Rydberg blockade on an 8-site patch of the triangular lattice, at detuning Δ = 0.5

8 atoms sit on a triangular grid of spacing 1 (dots are empty):
 .   .   1   .
   .   2   3   4
 5   6   7   .
   .   8   .   .
A radius of 1.3 blockades 11 pairs: 1–2, 1–3, 2–3, 2–6, 2–7, 3–4, 3–7, 5–6, 6–7, 6–8, 7–8. No such pair may be doubly excited. In units of half the Rabi frequency, H = −Σ σˣᵢ − Δk on the allowed configurations, where k counts excited atoms and Δ = 0.5. Bound the lowest energy E₀.

Bounds, including those on Hψ/ψ, ⟨k⟩ and the cliques' levels, are rounded outwards (lower ones down, upper ones up). Widths come from the printed bounds.

Keeping the blockade only inside the cliques {1,2,3}, {4}, {5}, {6,7,8} enlarges the space, which can only lower the energy. Each clique is then a superatom whose drive grows as √size, with lowest level −(0.5 + √(0.25 + 4×3))/2 = −2 and −(0.5 + √(0.25 + 4×1))/2 > −1.281, so E₀ ≥ −2×2 − 2×1.281 = −6.562.

Off-diagonal elements are ≤ 0, so E₀ ≥ min Hψ/ψ for any ψ > 0 (Barta). The N(k) configurations with k excitations leave at most F(k) atoms free to be excited. Take ψ = 0.84ᵏ. Then Hψ/ψ (last column) is lowest for an excited set that leaves the most free:
k | N | such a set | its free atoms | F | −k/0.84 − 0.5k − 0.84F ≥
0 | 1 | {} | {1…8} | 8 | −6.72
1 | 8 | {4} | {1,2,5,6,7,8} | 6 | −6.74
2 | 17 | {1,4} | {5,6,7,8} | 4 | −6.75
3 | 12 | {1,4,5} | {7,8} | 2 | −6.76
4 | 3 | {1,4,5,7} | {} | 0 | −6.77
So this ψ gives E₀ ≥ −6.77. From above, ψ = 0.95ᵏ weights the rows by N×0.9025ᵏ ≈ 1, 7.22, 13.8, 8.82, 1.99. The unrounded weights give ⟨k⟩ ≥ 2.108, so E₀ ≤ −(0.5 + 2/0.95)⟨k⟩ ≤ −5.49.

Now let ψ be any function of k. Barta gives E₀ ≥ −6.75 if every ratio r(k) = ψ(k+1)/ψ(k) has F(k)r(k) ≤ 6.75 − 0.5k − k/r(k−1). Rounding each down:
  r(0) = 6.75/8 → 0.843
  r(1) = (6.75 − 0.5 − 1/0.843)/6 → 0.843
  r(2) = (6.75 − 1 − 2/0.843)/4 → 0.844
  r(3) = (6.75 − 1.5 − 3/0.844)/2 → 0.847
and finally 6.75 − 2 − 4/0.847 ≈ 0.027 ≥ 0. This is a tridiagonal eigenproblem with squared off-diagonals (k+1)F(k) = 8, 12, 12, 8. Rayleigh's upper bound replaces F(k) by its mean (k+1)N(k+1)/N(k), giving 8, 2²×17/8 ≈ 8.50, 3²×12/17 ≈ 6.35, 4²×3/12 ≈ 4.00.

Or each excited atom brings its own factor:
atoms | neighbours | factor | true occupation ≈
4, 5 | 4: {3} | 1.14 | 0.58
1, 8 | 1: {2,3} | 0.8 | 0.39
2, 7 | 2: {1,3,6,7} | 0.8 | 0.15
3, 6 | 3: {1,2,4,7} | 0.38 | 0.02
Of the 41 configurations, none is worse than the first of these three:
  {3,6} excited, none free: −1 − 2/0.38 ≥ −6.264
  {1,4,6} excited, none free: −1.5 − 1/0.8 − 1/1.14 − 1/0.38 ≥ −6.259
  {1,4,5,7} excited, none free: −2 − 2/0.8 − 2/1.14 ≥ −6.255
So E₀ ≥ −6.264, against −6.77 with one factor.

Barta's and Rayleigh's bounds, each optimized separately, with parameters counted after symmetry and widths relative to the 3.8715 that driving provably gains below −2:
  ψ(k), from the two tridiagonal eigenvalues (4 parameters): [−6.7446, −5.5424], 31%
  a factor per excited atom (4 parameters): [−6.2490, −5.8577], 10%
  × a function of k (7 parameters): [−6.1093, −5.8603], 6.4%
  × a factor per free atom (9 parameters): [−5.9273, −5.8706], 1.5%
  × pair factors at distance 2 in the blockade graph (14 parameters): [−5.9060, −5.8709], 0.91%
  eigenvector (all 41 configurations): [−5.8716, −5.8715]

Elsewhere ψ(k) gives [−1.80, −1.68] at Δ = −4, [−5.66, −4.62] at Δ = 0, [−10.93, −9.72] at Δ = 2 and [−80.40, −80.19] at Δ = 20. For large Δ the ends approach −4Δ − 8/Δ and −4Δ − 4.00/Δ.